Free energy of the Potts lattice gas on the bilayer kagome lattice

The infinite bilayer kagome lattice has sites A to F in each cell (x,y). The bonds are A–B, A–C, A–C(−1,0), A–E, A–E(0,−1), B–D, B–D(−1,0), B–F, B–F(0,−1), C–D, C–E, C–E(1,−1), D–F, D–F(1,−1), E–F and their translates, where a bare letter means cell 0. Each site is empty (0, with n = 0) or holds a particle a, b or c (n = 1). sᵢⱼ is 1 for two particles of the same species and otherwise 0. The Boltzmann weight has a factor (1/3)^sᵢⱼ for each bond. Z sums these weights on a box of N sites with free boundaries. Bound p = lim (ln Z)/N, which is −βf per site.

Bounds are rounded outwards (lower ones down, upper ones up). Gaps and percentages come from the printed numbers.

Give the states 0, a, b, c independent probabilities (8/17, 3/17, 3/17, 3/17) on every site. By Gibbs–Bogoliubov, p is at least any state's entropy plus its mean log weight, here 1.27303 + 0.23356 ln(1/3), so p ≥ 1.0164.

Order the sites by y, then x, then letter, and write the weight as a product of one factor W per site, which depends on that site and on a few earlier ones, its shield. Summing over the last site turns its W into a number R(shield), and so on backwards, so each site multiplies Z by between min R and max R. Moving a positive factor from some sites in one W to their translates in another leaves p unchanged, and can make R more even. Each site is numbered 0, and its shield 1, 2, … is the first k of its list, but always includes those before the semicolon, with which it interacts.
A: C(−1,0), E(0,−1); E(1,−1), D(−1,0), F(0,−1), F(1,−1)
B: A, D(−1,0), F(0,−1); F(1,−1), E(1,−1), F(−1,0)
C: A, E(1,−1); B, F(1,−1), E(2,−1), F(2,−1)
D: C, B, F(1,−1); F(2,−1), A, E(1,−1)
E: C, A; D, B, E(−1,0), F(−1,0)
F: E, D, B; F(−1,0), E(−1,0), F(2,−1)
Shield states are listed up to permuting the species.

With nothing moved, only the sites that interact with site 0 matter.
A: W = (1/3)^(s₀₁ + s₀₂), so R(00) = 4, R(0a) = R(a0) = 3 + 1/3 = 10/3, R(aa) = 3 + 1/9 = 28/9, R(ab) = 2 + 2×1/3 = 8/3.
B: W = (1/3)^(s₀₁ + s₀₂ + s₀₃), so R(000) = 4, R(00a) = R(0a0) = R(a00) = 10/3, R(0aa) = R(a0a) = R(aa0) = 28/9, R(0ab) = R(a0b) = R(ab0) = 8/3, R(aaa) = 82/27, R(aab) = R(aba) = R(abb) = 22/9, R(abc) = 1 + 3×1/3 = 2.
C: W = (1/3)^(s₀₁ + s₀₂), so R(00) = 4, R(0a) = R(a0) = 3 + 1/3 = 10/3, R(aa) = 3 + 1/9 = 28/9, R(ab) = 2 + 2×1/3 = 8/3.
D: W = (1/3)^(s₀₁ + s₀₂ + s₀₃), so R(000) = 4, R(00a) = R(0a0) = R(a00) = 10/3, R(0aa) = R(a0a) = R(aa0) = 28/9, R(0ab) = R(a0b) = R(ab0) = 8/3, R(aaa) = 82/27, R(aab) = R(aba) = R(abb) = 22/9, R(abc) = 1 + 3×1/3 = 2.
E: W = (1/3)^(s₀₁ + s₀₂), so R(00) = 4, R(0a) = R(a0) = 3 + 1/3 = 10/3, R(aa) = 3 + 1/9 = 28/9, R(ab) = 2 + 2×1/3 = 8/3.
F: W = (1/3)^(s₀₁ + s₀₂ + s₀₃), so R(000) = 4, R(00a) = R(0a0) = R(a00) = 10/3, R(0aa) = R(a0a) = R(aa0) = 28/9, R(0ab) = R(a0b) = R(ab0) = 8/3, R(aaa) = 82/27, R(aab) = R(aba) = R(abb) = 22/9, R(abc) = 1 + 3×1/3 = 2.
Hence 8/3 × 2 × 8/3 × 2 × 8/3 × 2 ≤ e^(6p) ≤ 4 × 4 × 4 × 4 × 4 × 4, and 0.836 ≤ p ≤ 1.387.

At k = 2, move factors from 1 of A to 0 of C; 2 of B to 0 of D; 3 of B to 0 of F; 1 of C to 0 of A; 3 of D to 0 of F; 2 of E to 0 of A; 3 of F to 0 of B; 2 of F to 0 of D and 2,3 of F to 0,2 of D.
A: W = (1/3)^(s₀₁ + s₀₂) · (5/4)^(−2n₀ + n₁), so R(00) = 1 + 3×16/25 = 73/25, R(0a) = 1 + 16/75 + 2×16/25 = 187/75, R(a0) = 5/4 + 4/15 + 2×4/5 = 187/60, R(aa) = 5/4 + 4/45 + 2×4/5 = 529/180, R(ab) = 5/4 + 2×4/15 + 4/5 = 31/12.
B: W = (1/3)^(s₀₁ + s₀₂ + s₀₃) · (4/3)^n₂ · (5/4)^(−n₀ + n₃), so R(000) = 17/5, R(00a) = 43/12, R(0a0) = 172/45, R(0aa) = 5/3 + 4/27 + 2×4/3 = 121/27, R(0ab) = 35/9, R(a00) = 1 + 4/15 + 2×4/5 = 43/15, R(a0a) = 121/36, R(a0b) = 35/12, R(aa0) = 484/135, R(aaa) = 355/81, R(aab) = R(aba) = R(abb) = 97/27, R(ab0) = 28/9, R(abc) = 3.
C: W = (1/3)^(s₀₁ + s₀₂) · (4/5)^(n₀ − n₁), so R(00) = 1 + 3×4/5 = 17/5, R(0a) = 1 + 4/15 + 2×4/5 = 43/15, R(a0) = 5/4 + 1/3 + 2 = 43/12, R(aa) = 5/4 + 1/9 + 2 = 121/36, R(ab) = 5/4 + 2×1/3 + 1 = 35/12.
D: W = (1/3)^(s₀₁ + s₀₂ + s₀₃) · (3/4)^n₀ · (5/4)^(−n₀ + n₃) · (6/5)^s₀₂, so R(000) = 14/5, R(00a) = 5/4 + 1/4 + 2×3/4 = 3, R(0a0) = 61/25, R(0aa) = 57/20, R(0ab) = 51/20, R(a00) = 12/5, R(a0a) = 17/6, R(a0b) = 5/2, R(aa0) = 57/25, R(aaa) = 167/60, R(aab) = R(abb) = 47/20, R(ab0) = 1 + 1/5 + 6/25 + 3/5 = 51/25, R(aba) = 143/60, R(abc) = 41/20.
E: W = (1/3)^(s₀₁ + s₀₂) · (5/4)^n₂, so R(00) = 4, R(0a) = 3×5/4 + 5/12 = 25/6, R(a0) = R(ab) = 3 + 1/3 = 10/3, R(aa) = 3×5/4 + 5/36 = 35/9.
F: W = (1/3)^(s₀₁ + s₀₂ + s₀₃) · (4/5)^(2n₀ − n₂ − n₃) · (5/6)^s₂₃, so R(000) = 2.920, R(00a) = R(0a0) = 3.117, R(0aa) = 3.061, R(0ab) = 1.563 + 2×0.333 + 1 = 3.229, R(a00) = 1 + 0.213 + 2×0.640 = 2.493, R(a0a) = R(aa0) = 2.939, R(a0b) = R(ab0) = 2.583, R(aaa) = 3.000, R(aab) = R(aba) = 3.007, R(abb) = 2.506, R(abc) = 2.563.
Hence, rounding outwards, 187/75 × 43/15 × 43/15 × 51/25 × 10/3 × 2.493 ≤ e^(6p) ≤ 187/60 × 121/27 × 43/12 × 3 × 25/6 × 3.230, and 0.975 ≤ p ≤ 1.269.

Next, arbitrary moved factors are optimized for each side separately, the lower one by a local search. The upper bound is then the Markov entropy decomposition, which replaces the entropy per site by that of a site given its shield. Gaps are relative to Δ = p − 0.8713, the gain over uniformly random states, which is 0.235 at the midpoint of the best bounds.
k | shield states | p ≥ | p ≤ | gap/Δ | time
2 | 60 | 1.079 | 1.150 | 30% | 0.2 s
3 | 90 | 1.085 | 1.133 | 20% | 0.2 s
4 | 306 | 1.095 | 1.118 | 9.8% | 0.5 s
5 | 1,122 | 1.1026 | 1.1091 | 2.8% | 1 s
6 | 4,290 | 1.1056 | 1.1073 | 0.72% | 22 s

The Bethe approximation, 1.1110, lies 1.6% of Δ above the best upper bound. At k = 4, the upper bound is 1.387 with nothing moved, 1.210 with one-site factors, 1.120 with pairs and 1.118 with triples, as with all factors.

The local distribution that attains the k = 6 upper bound has, uncertified, ⟨sᵢⱼ⟩ = 0.049 and ⟨nᵢ⟩ = 0.584, against 0.093 and 0.529 in the product state. With an added weight w^(nᵢ) for each site, the bounds on p are these.
w | product state ≥ | k = 4 ≥ | k = 4 ≤
4/5 | 0.902 | 0.972 | 0.991
7/8 | 0.946 | 1.020 | 1.041
10/11 | 0.966 | 1.041 | 1.063
1 | 1.016 | 1.095 | 1.118
11/10 | 1.067 | 1.150 | 1.176
8/7 | 1.088 | 1.173 | 1.199
5/4 | 1.139 | 1.227 | 1.255